Casimir inequalities for a spin-(1, ½, ½, ½) Heisenberg strip with four sites, two triangles and two squares per cell

Each cell n ∈ ℤ has spins aₙ, bₙ, cₙ and dₙ of lengths 1, ½, ½ and ½ (ħ = 1), and

H = Σₙ [aₙ·bₙ + aₙ·cₙ + aₙ·dₙ + bₙ·cₙ + bₙ·dₙ + cₙ·aₙ₊₁ + dₙ·aₙ₊₁].

Bound the ground-state energy per cell, e, in exact rationals by adding angular momenta.

Bounds and percentage ranges are rounded outwards (lower ends down, upper ends up), but a fraction's decimal after ≈ is rounded to the nearest. The gap and percentages come from the printed bounds.

Averaged over n, let x = ⟨aₙ·bₙ⟩, y = ⟨aₙ·cₙ + aₙ·dₙ⟩/2, z = ⟨bₙ·cₙ + bₙ·dₙ⟩/2 and u = ⟨cₙ·aₙ₊₁ + dₙ·aₙ₊₁⟩/2, so that e = x + 2y + 2z + 2u. A block here is two groups of spins, with one coupling inside each and one between them. The pairs in a group of total length A add up to [A(A + 1) − Σs(s + 1)]/2, and groups of lengths A ≥ B have a scalar product in [−B(A + 1), AB]. A block's lowest level, averaged over its images under the lattice's symmetries, is a linear inequality on the means, and a linear program combines these.

Single bonds give x ≥ −1, y ≥ −1, z ≥ −3/4 and u ≥ −1, so e ≥ −1 − 2 − 3/2 − 2 = −13/2 = −6.5.

Blocks of three spins:
- With b₁ + c₁ of length 0 or 1, a₁·(b₁ + c₁) + 2 b₁·c₁ is at least 0 − 3/2 = −3/2 or −2 + 1/2 = −3/2, so x + y + 2z ≥ −3/2 (the last optimum had −7/2).
- c₁·(a₁ + a₂) ≥ −½×(2 + 1), so y + u ≥ −3/2 (was −2).
Then e = (x + y + 2z) + (y + u) + u ≥ −3/2 − 3/2 − 1 = −4. An optimal point is x = −5/6, y = −1/2, z = −1/12, u = −1. Such blocks of four, five or six gain nothing in x, y, z and u alone.

Bring in the uncoupled p = ⟨bₙ·aₙ₊₁⟩ and q = ⟨aₙ·aₙ₊₁⟩, which must cancel in the end:
- With a₁ + c₁ of length ½ or 3/2, 3 b₁·(a₁ + c₁) + a₁·c₁ is at least −9/4 − 1 = −13/4 or −15/4 + 1/2 = −13/4, so 3x + y + 3z ≥ −13/4.
- With a₁ + b₁ + a₂ of length ½, 3/2 or 5/2, 5 c₁·(a₁ + b₁ + a₂) + a₁·b₁ + a₁·a₂ + b₁·a₂ is at least −15/4 − 2 = −23/4, −25/4 − 1/2 = −27/4 or −35/4 + 2 = −27/4, so x + 5y + 5z + 5u + p + q ≥ −27/4.
- a₂·(c₁ + d₁ + b₂ + c₂) ≥ −1×(2 + 1), so x + y + 2u ≥ −3 (was −10/3).
- a₂·(c₁ + d₁ + b₂ + c₂ + d₂) ≥ −1×(5/2 + 1), so x + 2y + 2u ≥ −7/2 (was −23/6).
- With a₁ + b₁ of length ½ or 3/2, −3 a₂·(a₁ + b₁) + 2 a₁·b₁ is at least −3/2 − 2 = −7/2 or −9/2 + 1 = −7/2, so 2x − 3p − 3q ≥ −7/2.
Then e = (2/21)(3x + y + 3z) + (12/35)(x + 5y + 5z + 5u + p + q) + (2/21)(x + y + 2u) + (1/21)(x + 2y + 2u) + (4/35)(2x − 3p − 3q) ≥ −13/42 − 81/35 − 2/7 − 1/6 − 2/5 = −73/21 ≈ −3.4762. An optimal point is x = −13/14, y = −1/2, z = 1/84, u = −11/14, p = 13/42, q = 5/21.

Bring in the uncoupled r = ⟨cₙ·bₙ₊₁ + dₙ·bₙ₊₁⟩/2, which must cancel in the end:
- With a₂ + b₂ of length ½ or 3/2, (a₂ + b₂)·(c₁ + d₁ + c₂ + d₂) + 2 a₂·b₂ is at least −3/2 − 2 = −7/2 or −9/2 + 1 = −7/2, so x + y + z + u + r ≥ −7/4.
- d₁·b₂ ≤ ½×½, so r ≤ 1/4.
Then e = (3/10)(x + 5y + 5z + 5u + p + q) + (1/2)(x + y + z + u + r) + (1/10)(2x − 3p − 3q) − (1/2)r ≥ −81/40 − 7/8 − 7/20 − 1/8 = −27/8 = −3.375. An optimal point is x = −5/8, y = −1/8, z = −3/8, u = −7/8, p = 1/2, q = 1/4, r = 1/4.

All two-group blocks of up to six among seven consecutive spins (ordered a₁, b₁, c₁, d₁, a₂, …), with 16 unknowns, give e ≥ −23/7 ≈ −3.2857 from 7 inequalities, a separate certificate that is not printed. The uncoupled p, q and r were picked with hindsight, by trying subsets of the means in this program's certificate.

From above, take products of blocks in which two groups at full length are coupled to their least total spin. The projection theorem gives the moments, and a bond between blocks has their product. Periods of 1 and 2 cells were searched.
- Single spins, repeated every cell: point a₁, b₁ up and c₁, d₁ down. Then x = 1/2, y = −1/2, z = −1/4 and u = −1/2, so e ≤ −2.
- Pairs, repeated every cell: couple a₁ with b₁ to total spin ½, pointing up, so that ⟨a₁·b₁⟩ = −1, ⟨aᶻ₁⟩ = 2/3 and ⟨bᶻ₁⟩ = −1/6; point c₁, d₁ down. Then x = −1, y = −1/3, z = 1/12 and u = −1/3, so e ≤ −13/6 ≈ −2.1667.
- Up to four spins, repeated every cell: couple b₁ + a₂ (spin 3/2) with c₁ + d₁ (spin 1) to total spin ½, pointing up, so that, for example, ⟨b₁·c₁⟩ = −5/12, ⟨c₁·a₂⟩ = −5/6, ⟨bᶻ₁⟩ = 5/18, ⟨aᶻ₂⟩ = 5/9 and ⟨cᶻ₁⟩ = −1/6. Then x = 25/162, y = −5/54, z = −5/12 and u = −5/6, so e ≤ −205/81 ≈ −2.5309.

Numerically, locally translation-invariant density matrices on 9 spins certify e ≥ −3.127 (0.5 s for the best cluster tried), and a matrix-product state of bond dimension 32 certifies e ≤ −3.044 (2 s). The gap between the rational bounds −23/7 (from all two-group blocks) and −205/81 is 0.755, about 25% of |e| ≈ 3.044. By the numerical bounds, the rational lower bound's own error is 21 to 33% of that gap.

The matrix-product state has x = −0.271, y = −0.572, z = −0.135, u = −0.680, p = 0.185, q = 0.588 and r = 0.092 (uncertified). Its excess over −27/8 is the sum of each inequality's slack times its multiplier:

inequality | slack | multiplier | product
x + 5y + 5z + 5u + p + q ≥ −27/4 | 0.317 | 3/10 | 0.095
x + y + z + u + r ≥ −7/4 | 0.184 | 1/2 | 0.092
2x − 3p − 3q ≥ −7/2 | 0.639 | 1/10 | 0.064
r ≤ 1/4 | 0.158 | 1/2 | 0.079

These products, from the rounded means, add up to 0.330.